Necessary and sufficient conditions for the finite-range well (1 − r³)²/r to bind

In the continuum in three dimensions, H = −∇² − g v(r) (ħ = 1, mass ½), with v(r) = (1 − r³)²/r for r < 1 and v = 0 beyond. For angular momenta ℓ = 0, 1, 3, 5, 6, 7 and 8, bound the coupling at which the first bound state appears.

Bounds and their coefficients are rounded outwards (lower bounds down, sufficient couplings up). The table of lower bounds and the errors come from the printed numbers.

With t = ln r and λ = ℓ + ½, a sector binds exactly when some w(t), which stands for √r times the radial function, has ∫(w′² + λ²w²) dt < g∫q w² dt, where q = r²v. Hölder's inequality and the sharp Sobolev inequality on the line then require g^p I(p) ≥ C(2λ)^(2p−1), with I(p) = ∫q^p dt and C = p^p Γ(p)²/((p − 1)^(p−1) Γ(2p)) (Glaser–Martin–Grosse–Thirring). p = 1 is Bargmann's condition.

I(1) = ∫₀¹ [1 − 2r³ + r⁶] dr = 1 − 1/2 + 1/7 = 9/14 ≈ 0.642857, so g ≥ 28λ/9
I(5/4) ≈ 0.435726, so g ≥ 5.0117λ^(6/5)
I(3/2) ≈ 0.304762, so g ≥ 5.6390λ^(4/3)
I(2) = ∫₀¹ [r − 4r⁴ + 6r⁷ − 4r¹⁰ + r¹³] dr = 1/2 − 4/5 + 3/4 − 4/11 + 1/14 = 243/1540 ≈ 0.157792, so g ≥ 5.8137λ^(3/2)
I(3) = ∫₀¹ [r² − 6r⁵ + 15r⁸ − 20r¹¹ + 15r¹⁴ − 6r¹⁷ + r²⁰] dr = 1/3 − 1 + 5/3 − 5/3 + 1 − 1/3 + 1/21 = 1/21 ≈ 0.0476190, so g ≥ 5.3274λ^(5/3)
I(4) = ∫₀¹ [r³ − 8r⁶ + 28r⁹ − 56r¹² + 70r¹⁵ − 56r¹⁸ + 28r²¹ − 8r²⁴ + r²⁷] dr = 1/4 − 8/7 + 14/5 − 56/13 + 35/8 − 56/19 + 14/11 − 8/25 + 1/28 = 59049/3803800 ≈ 0.0155237, so g ≥ 4.8611λ^(7/4)
I(6) = ∫₀¹ [r⁵ − 12r⁸ + 66r¹¹ − 220r¹⁴ + 495r¹⁷ − 792r²⁰ + 924r²³ − 792r²⁶ + 495r²⁹ − 220r³² + 66r³⁵ − 12r³⁸ + r⁴¹] dr = 1/6 − 4/3 + 11/2 − 44/3 + 55/2 − 264/7 + 77/2 − 88/3 + 33/2 − 20/3 + 11/6 − 4/13 + 1/42 = 1/546 ≈ 0.00183150, so g ≥ 4.2654λ^(11/6)
p → ∞ is Hardy's bound. q peaks at r ≈ 0.523, where dq/dr = 1 − 8r³ + 7r⁶ vanishes, and q ≤ 0.38407 gives g ≥ 2.6036λ².

The resulting lower bounds on g are:
ℓ | p = 1 | 5/4 | 3/2 | 2 | 3 | 4 | 6 | ∞
0 | 1.55 | 2.18 | 2.237 | 2.05 | 1.67 | 1.44 | 1.19 | 0.650
1 | 4.66 | 8.15 | 9.68 | 10.68 | 10.47 | 9.88 | 8.97 | 5.85
3 | 10.8 | 22.5 | 29.9 | 38.0 | 42.9 | 43.53 | 42.4 | 31.8
5 | 17.1 | 38.7 | 54.7 | 74.9 | 91.2 | 96.0 | 97.11 | 78.7
6 | 20.2 | 47.3 | 68.4 | 96.3 | 120 | 128.6 | 131.91 | 110
7 | 23.3 | 56.2 | 82.7 | 119 | 153 | 165.2 | 171.4 | 146
8 | 26.4 | 65.3 | 97.8 | 144 | 188 | 205 | 215.7 | 188

As v never rises, the s wave also needs √g ∫√v dr ≥ π/2 (Calogero–Cohn), and ∫√v dr ≈ 1.71429 gives g ≥ 0.83.

Any trial w gives a sufficient coupling, the left side's integral over the right's. Calogero's has a kink at r = R, and the Sobolev optimizers are smooth.
ℓ = 0: √min(r/R, R/r) with R = 0.39 gives 1/0.37334, or 2.68. √sech(ln(r/0.34)) gives (3π/8)/0.505255, or 2.332.
ℓ = 1: min(r/R, R/r)^(3/2) with R = 0.45 gives 3/0.20220, or 14.9. sech(3 ln(r/0.41)/2) gives 4/0.357919, or 11.18.
ℓ = 3: min(r/R, R/r)^(7/2) with R = 0.5 gives 7/0.10268, or 68.2. sech³(7 ln(r/0.44)/6) gives (64/5)/0.287391, or 44.54.
ℓ = 5: min(r/R, R/r)^(11/2) with R = 0.51 gives 11/0.067854, or 162.2. sech⁵(11 ln(r/0.46)/10) gives (512/21)/0.246747, or 98.81.
ℓ = 6: min(r/R, R/r)^(13/2) with R = 0.52 gives 13/0.057848, or 225. sech⁵(13 ln(r/0.47)/10) gives (6656/231)/0.216213, or 133.27.
ℓ = 7: min(r/R, R/r)^(15/2) with R = 0.51 gives 15/0.050411, or 298. sech⁵(3 ln(r/0.48)/2) gives (2560/77)/0.191900, or 173.26.
ℓ = 8: min(r/R, R/r)^(17/2) with R = 0.51 gives 17/0.044629, or 381. sech⁵(17 ln(r/0.49)/10) gives (8704/231)/0.172190, or 218.83.

A validated node count gives the true thresholds, and relative errors are measured from the middle of its interval. The table has them for the better upper bound and for the best finite p above. Its last columns share out the latter's loss, unless that is negligible, between the two inequalities, in the true state (uncertified).
ℓ | between | upper bound's error | p | its error | Hölder's share | Sobolev's
0 | 2.3167 and 2.3168 | 0.66% | 3/2 | 3.4% | 86% | 14%
1 | 11.071 and 11.072 | 0.98% | 2 | 3.5% | 79% | 21%
3 | 44.224 and 44.225 | 0.71% | 4 | 1.6% | 72% | 28%
5 | 98.101 and 98.102 | 0.72% | 6 | 1.0% | 64% | 36%
6 | 132.825 and 132.826 | 0.33% | 6 | 0.69% | 70% | 30%
7 | 172.747 and 172.748 | 0.30% | 6 | 0.78% | 71% | 29%
8 | 217.869 and 217.870 | 0.44% | 6 | 1.0% | 67% | 33%